The inverse-distance sum at H in hydrogen peroxide from density matrices under an energy cap

Hydrogen peroxide, HOOH, is a chain H–O–O–H with dihedral angle τ (0° is cis), with its middle bond along z. It has O–H = 0.97 Å, O–O = 1.44 Å, ∠HOO = 100° and τ = 121°. Ĥ is the Coulomb Hamiltonian of 10 electrons (8 more are frozen) in 8 orbitals: 3b² 3a² 4a² 5a² 4b² of Hartree–Fock (RHF) in cc-pVDZ, and the 3 virtual combinations closest to the STO-3G space. Its rounded integrals define a finite-basis problem, not the continuum one. Energies are in mEh, with totals counted from E(RHF) = −150.784 Eh. The Fock levels are 3b −706 (85% on O), 3a −699 (80% on O), 4a −603 (99% on O), 5a −513 (96% on O), 4b −469 (98% on O), 5b 361 (98% on O), 6a 529 (62% on H) and 6b 552 (63% on H). Percentages are uncertified weights of orbitals on sets of like atoms and, below, of vectors in excitations i → a of the RHF determinant (only the largest are listed).

ψ is the lowest of 600 ¹A states (in C₂), and A is the inverse-distance sum at H, Σ1/r over the active electrons, with r measured from the H nucleus, averaged over the 2 such atoms (in a₀⁻¹). Operators are projected on these states. Enclose ⟨A⟩ in ψ by semidefinite programs over the 580 elements of the one- and two-electron density matrices, given the electron number N, the spin S and an upper bound U on the energy. Bounds are rounded outwards. Widths are taken from the printed bounds; other table entries, intermediate steps and diagnostics use unrounded values.

The one-electron matrix of A has the rounded eigenvalues 0.371, 0.383, 0.385, 0.391, 0.408, 0.435, 0.695, 0.72. Filling the unrounded ones from either end with 5 pairs gives A₋ = 3.87 ≤ A ≤ A₊ = 5.3. Shell by shell, RHF gives 2×0.4505 (3b) + 2×0.4978 (3a) + 2×0.3894 (4a) + 2×0.4091 (5a) + 2×0.3966 (4b) ≈ 4.287. Every state has ⟨O†O⟩ ≥ 0 for O ~ aa (D), a†a† (Q) and a†a (G), and ⟨O†O + OO†⟩ ≥ 0 for aaa (T1) and a†aa (T2). For O ~ a†a that keep its spin and spatial symmetry, the eigenstate ψ also obeys 12 Brillouin equations ⟨[Ĥ, O]⟩ = 0 (B) and, being the lowest, stability, ⟨[O†, [Ĥ, O]]⟩ ≥ 0 (St). So ⟨A⟩ lies between the extremes of A over all density matrices that pass these tests and have ⟨Ĥ⟩ ≤ U; no gap is needed. With U = −66.90, from full CI, verified dual solutions give these intervals, whose widths are in units of 0.0166, the distance from RHF's 4.2867 to the uncertified true 4.3033:
conditions | largest block | seconds | energy ≥ | ⟨A⟩ | width
D and occupations ≤ 2 | 20 | 0.30 | −7294 | [3.87, 5.30] | 86
DQ | 20 | 0.47 | −713 | [4.13, 5.13] | 60
DQG | 32 | 0.99 | −71.4 | [4.269, 4.342] | 4.4
DQG + B | 32 | 0.85 | −71.4 | [4.296, 4.316] | 1.2
DQG + T1 + T2 | 256 | 36 | −67.04 | [4.297, 4.310] | 0.78
DQG + T1 + T2 + B | 256 | 38 | −67.04 | [4.3018, 4.3050] | 0.19

B removes 73% of the DQG width. It cannot raise the energy bound, since the relaxed set is closed under orbital rotations. T1 and T2 take the distance from that bound to U from 4.5 to 0.14, for which a square-root law predicts a width of 0.073×√(0.14/4.5) ≈ 0.013; it is 0.013. Keeping occupations between 0 and 2, DQG + B gives [4.294, 4.319] without D, [4.289, 4.336] without Q and [4.27, 4.95] without G.

On states of this N and S, with the squares O†O sorted by O's spin, the DQG certificates read, with rounded multipliers, A − 4.269 ⪰ 0.00393(U − Ĥ) + squares, whose mean in ψ includes 72% from singlet G, 12% from triplet G and 8.3% from singlet Q; and 4.342 − A ⪰ 0.00407(U − Ĥ) + squares, whose mean in ψ includes 71% from singlet G, 11% from triplet G and 9.0% from singlet Q. DQG's extreme one-electron density matrices (uncertified) differ most in:
element | of A | at the minimum | in ψ | at the maximum
3a–6a | 0.118 | −0.048 | 0.008 | 0.056
3b–6b | 0.111 | −0.028 | 0.020 | 0.072
5a–6a | 0.074 | −0.022 | 0.028 | 0.075
4b–6b | 0.049 | −0.016 | 0.011 | 0.049
The minimum has |⟨[Ĥ, O]⟩| = 120 for the rotation of 3a into 6a, and a violated doublet T2 condition, led by a†(5b) a(5b) a(4a). The maximum has |⟨[Ĥ, O]⟩| = 110 for the rotation of 3a into 6a, and a violated doublet T2 condition, led by a†(5b) a(5b) a(4a).

Looser caps give these intervals, beside the extremes over genuine states under the same cap:
cap U | all ¹A states (uncertified) | DQG | DQG + B | DQG + B + St
none | – | [3.87, 5.30] | [4.11, 5.28] | [4.20, 4.92]
0 (RHF) | [4.17, 4.45] | [4.16, 4.46] | [4.274, 4.357] | [4.274, 4.357]
−64.9 (CISD) | [4.279, 4.328] | [4.262, 4.349] | [4.294, 4.318] | [4.294, 4.318]
−66.90 (full CI) | [4.3016, 4.3050] | [4.269, 4.342] | [4.296, 4.316] | [4.296, 4.316]

Under the RHF and CISD caps, DQG + B gives a narrower interval than perfect knowledge of which density matrices belong to states would. With no cap, B and St leave 50% of DQG's interval, and B alone 82%. The RHF value, 4.28667, is first excluded by DQG + B, and DQG + T1 + T2 + B proves that correlation in this space raises ⟨A⟩ by 0.0151 to 0.0184 a₀⁻¹.